Positive operators on three qubits: is (A + B)² ≥ A²?

X, Y, Z are Pauli matrices, and a string is a product of them. Show that A and B are nonnegative, and decide whether (A + B)² ≥ A², as it would be for numbers.
  (a) A = 7 + 4Z₃ + X₂Z₃ + Y₂Y₃; B = 3 − 2X₁X₂ − Z₁X₂ + 2Z₂X₃
  (b) A = 8 − 3Z₃ + 4X₂Z₃ + 2Y₂Y₃; B = 7 − 4X₁X₂ − 3Z₁X₂ − 4Z₂X₃
  (c) A = 8 + 4Z₃ − 3X₂Z₃ − 3Y₂Y₃; B = 4 + 2X₁X₂ + Z₁X₂ − 3Z₂X₃
  (d) A = 5 − 3Z₃ + X₂Z₃ + Y₂Y₃; B = 5 + X₁X₂ − 2Z₁X₂ + 4Z₂X₃

Bounds are rounded outwards (lower ones down, upper ones up).

(a) A sum Σ aP of mutually anticommuting strings squares to Σ a², so it is at least −√(Σ a²). Splitting the terms into such groups,
  4Z₃ + Y₂Y₃ ≥ −√(16 + 1) = −√17
  X₂Z₃ ≥ −1
and A ≥ 6 − √17 ≥ 1.87. Likewise
  −2X₁X₂ − Z₁X₂ + 2Z₂X₃ ≥ −√(4 + 1 + 4) = −3
and B ≥ 0. If A and B commuted, that would settle it. But AB − BA = 16iZ₂Y₃ + 4iX₁Z₂Y₃ + 2iZ₁Z₂Y₃.

Anticommuting pairs drop out of the symmetric product: AB + BA = 42 − 16X₁X₂Z₃ − 8Z₁X₂Z₃ + 24Z₃ − 4X₁Z₃ − 2Z₁Z₃ + 10Y₂Y₃ + 10X₂Z₃ − 28X₁X₂ − 14Z₁X₂ + 28Z₂X₃, and B² = 18 − 12X₁X₂ − 6Z₁X₂ + 12Z₂X₃. The question is whether M = (A + B)² − A² = AB + BA + B² = 60 + 2H is nonnegative, where H = −8X₁X₂Z₃ − 4Z₁X₂Z₃ + 12Z₃ − 2X₁Z₃ − Z₁Z₃ + 5Y₂Y₃ + 5X₂Z₃ − 20X₁X₂ − 10Z₁X₂ + 20Z₂X₃.

Take the state (unnormalized, with Z = 1 on ↑):
  5|↑↑↑⟩ − 3|↑↑↓⟩ + 5|↑↓↑⟩ + 3|↑↓↓⟩ + 3|↓↑↑⟩ − 2|↓↑↓⟩ + 3|↓↓↑⟩ + 2|↓↓↓⟩ on sites 1, 2 and 3, with ⟨Z₃⟩ = ⟨Z₁X₂Z₃⟩ = 21/47, ⟨X₁X₂⟩ = ⟨X₁Z₃⟩ = 18/47, ⟨Z₁X₂⟩ = ⟨Z₁Z₃⟩ = 11/47, ⟨X₂Z₃⟩ = 1, ⟨Y₂Y₃⟩ = ⟨Z₂X₃⟩ = −42/47, ⟨X₁X₂Z₃⟩ = 42/47
This gives ⟨H⟩ = −8·(42/47) − 4·(21/47) + 12·(21/47) − 2·(18/47) − 11/47 + 5·(−42/47) + 5 − 20·(18/47) − 10·(11/47) + 20·(−42/47) = −1500/47 ≤ −31.9148. Then ⟨M⟩ = 60 + 2·(−1500/47) = −180/47 ≤ −3.8297, so the inequality is false. M's least eigenvalue (uncertified) is about −3.877.

(b) Grouping the terms,
  −3Z₃ + 2Y₂Y₃ ≥ −√(9 + 4) = −√13
  4X₂Z₃ ≥ −4
and A ≥ 4 − √13 ≥ 0.39. Likewise
  −4X₁X₂ − 3Z₁X₂ − 4Z₂X₃ ≥ −√(16 + 9 + 16) = −√41
and B ≥ 7 − √41 ≥ 0.59. But AB − BA = 24iZ₂Y₃ + 16iX₁Z₂Y₃ + 12iZ₁Z₂Y₃.

Now AB + BA = 112 + 24X₁X₂Z₃ + 18Z₁X₂Z₃ − 42Z₃ − 32X₁Z₃ − 24Z₁Z₃ − 4Y₂Y₃ + 40X₂Z₃ − 64X₁X₂ − 48Z₁X₂ − 64Z₂X₃, and B² = 90 − 56X₁X₂ − 42Z₁X₂ − 56Z₂X₃. The question is whether M = AB + BA + B² = 202 + 2H is nonnegative, where H = 12X₁X₂Z₃ + 9Z₁X₂Z₃ − 21Z₃ − 16X₁Z₃ − 12Z₁Z₃ − 2Y₂Y₃ + 20X₂Z₃ − 60X₁X₂ − 45Z₁X₂ − 60Z₂X₃.

Take these blocks side by side:
  2|↑⟩ + |↓⟩ on site 1, with ⟨X₁⟩ = 4/5, ⟨Z₁⟩ = 3/5
  3|↑↑⟩ + 5|↑↓⟩ − 3|↓↑⟩ + 5|↓↓⟩ on sites 2 and 3, with ⟨X₂⟩ = 8/17, ⟨Z₃⟩ = −8/17, ⟨X₂Z₃⟩ = −1, ⟨Y₂Y₃⟩ = −15/17, ⟨Z₂X₃⟩ = 15/17
A term's mean is the product of its parts' means in the blocks. This gives ⟨H⟩ = 12·(4/5)·(−1) + 9·(3/5)·(−1) − 21·(−8/17) − 16·(4/5)·(−8/17) − 12·(3/5)·(−8/17) − 2·(−15/17) + 20·(−1) − 60·(4/5)·(8/17) − 45·(3/5)·(8/17) − 60·(15/17) = −1737/17 ≤ −102.1764. Then ⟨M⟩ = 202 + 2·(−1737/17) = −40/17 ≤ −2.3529, so the inequality is false. M's least eigenvalue is about −2.462.

(c) Grouping the terms,
  4Z₃ − 3Y₂Y₃ ≥ −√(16 + 9) = −5
  −3X₂Z₃ ≥ −3
and A ≥ 0. Likewise
  2X₁X₂ + Z₁X₂ − 3Z₂X₃ ≥ −√(4 + 1 + 9) = −√14
and B ≥ 4 − √14 ≥ 0.25. But AB − BA = −24iZ₂Y₃ + 12iX₁Z₂Y₃ + 6iZ₁Z₂Y₃.

Now AB + BA = 64 + 16X₁X₂Z₃ + 8Z₁X₂Z₃ + 32Z₃ − 12X₁Z₃ − 6Z₁Z₃ − 6Y₂Y₃ − 6X₂Z₃ + 32X₁X₂ + 16Z₁X₂ − 48Z₂X₃, and B² = 30 + 16X₁X₂ + 8Z₁X₂ − 24Z₂X₃. The question is whether M = AB + BA + B² = 94 + 2H is nonnegative, where H = 8X₁X₂Z₃ + 4Z₁X₂Z₃ + 16Z₃ − 6X₁Z₃ − 3Z₁Z₃ − 3Y₂Y₃ − 3X₂Z₃ + 24X₁X₂ + 12Z₁X₂ − 36Z₂X₃.

Take these blocks side by side:
  2|↑⟩ − 3|↓⟩ on site 1, with ⟨X₁⟩ = −12/13, ⟨Z₁⟩ = −5/13
  |↑↑⟩ + |↑↓⟩ + |↓↑⟩ − |↓↓⟩ on sites 2 and 3, with ⟨X₂⟩ = ⟨Z₃⟩ = 0, ⟨X₂Z₃⟩ = ⟨Y₂Y₃⟩ = ⟨Z₂X₃⟩ = 1
This gives ⟨H⟩ = 8·(−12/13) + 4·(−5/13) − 3 − 3 − 36 = −662/13 ≤ −50.9230. Then ⟨M⟩ = 94 + 2·(−662/13) = −102/13 ≤ −7.8461, so the inequality is false. M's least eigenvalue is about −8.324.

(d) Grouping the terms,
  −3Z₃ + Y₂Y₃ ≥ −√(9 + 1) = −√10
  X₂Z₃ ≥ −1
and A ≥ 4 − √10 ≥ 0.83. Likewise
  X₁X₂ − 2Z₁X₂ + 4Z₂X₃ ≥ −√(1 + 4 + 16) = −√21
and B ≥ 5 − √21 ≥ 0.41. But AB − BA = −24iZ₂Y₃ − 2iX₁Z₂Y₃ + 4iZ₁Z₂Y₃.

Now AB + BA = 50 − 6X₁X₂Z₃ + 12Z₁X₂Z₃ − 30Z₃ + 2X₁Z₃ − 4Z₁Z₃ + 18Y₂Y₃ + 18X₂Z₃ + 10X₁X₂ − 20Z₁X₂ + 40Z₂X₃, and B² = 46 + 10X₁X₂ − 20Z₁X₂ + 40Z₂X₃. The question is whether M = AB + BA + B² = 96 + 2H is nonnegative, where H = −3X₁X₂Z₃ + 6Z₁X₂Z₃ − 15Z₃ + X₁Z₃ − 2Z₁Z₃ + 9Y₂Y₃ + 9X₂Z₃ + 10X₁X₂ − 20Z₁X₂ + 40Z₂X₃.

Take these blocks side by side:
  |↑⟩ + 4|↓⟩ on site 1, with ⟨X₁⟩ = 8/17, ⟨Z₁⟩ = −15/17
  5|↑↑⟩ − 2|↑↓⟩ − 5|↓↑⟩ − 2|↓↓⟩ on sites 2 and 3, with ⟨X₂⟩ = −21/29, ⟨Z₃⟩ = 21/29, ⟨X₂Z₃⟩ = −1, ⟨Y₂Y₃⟩ = 20/29, ⟨Z₂X₃⟩ = −20/29
This gives ⟨H⟩ = −3·(8/17)·(−1) + 6·(−15/17)·(−1) − 15·(21/29) + (8/17)·(21/29) − 2·(−15/17)·(21/29) + 9·(20/29) + 9·(−1) + 10·(8/17)·(−21/29) − 20·(−15/17)·(−21/29) + 40·(−20/29) = −1424/29 ≤ −49.1034. Then ⟨M⟩ = 96 + 2·(−1424/29) = −64/29 ≤ −2.2068, so the inequality is false. M's least eigenvalue is about −2.280.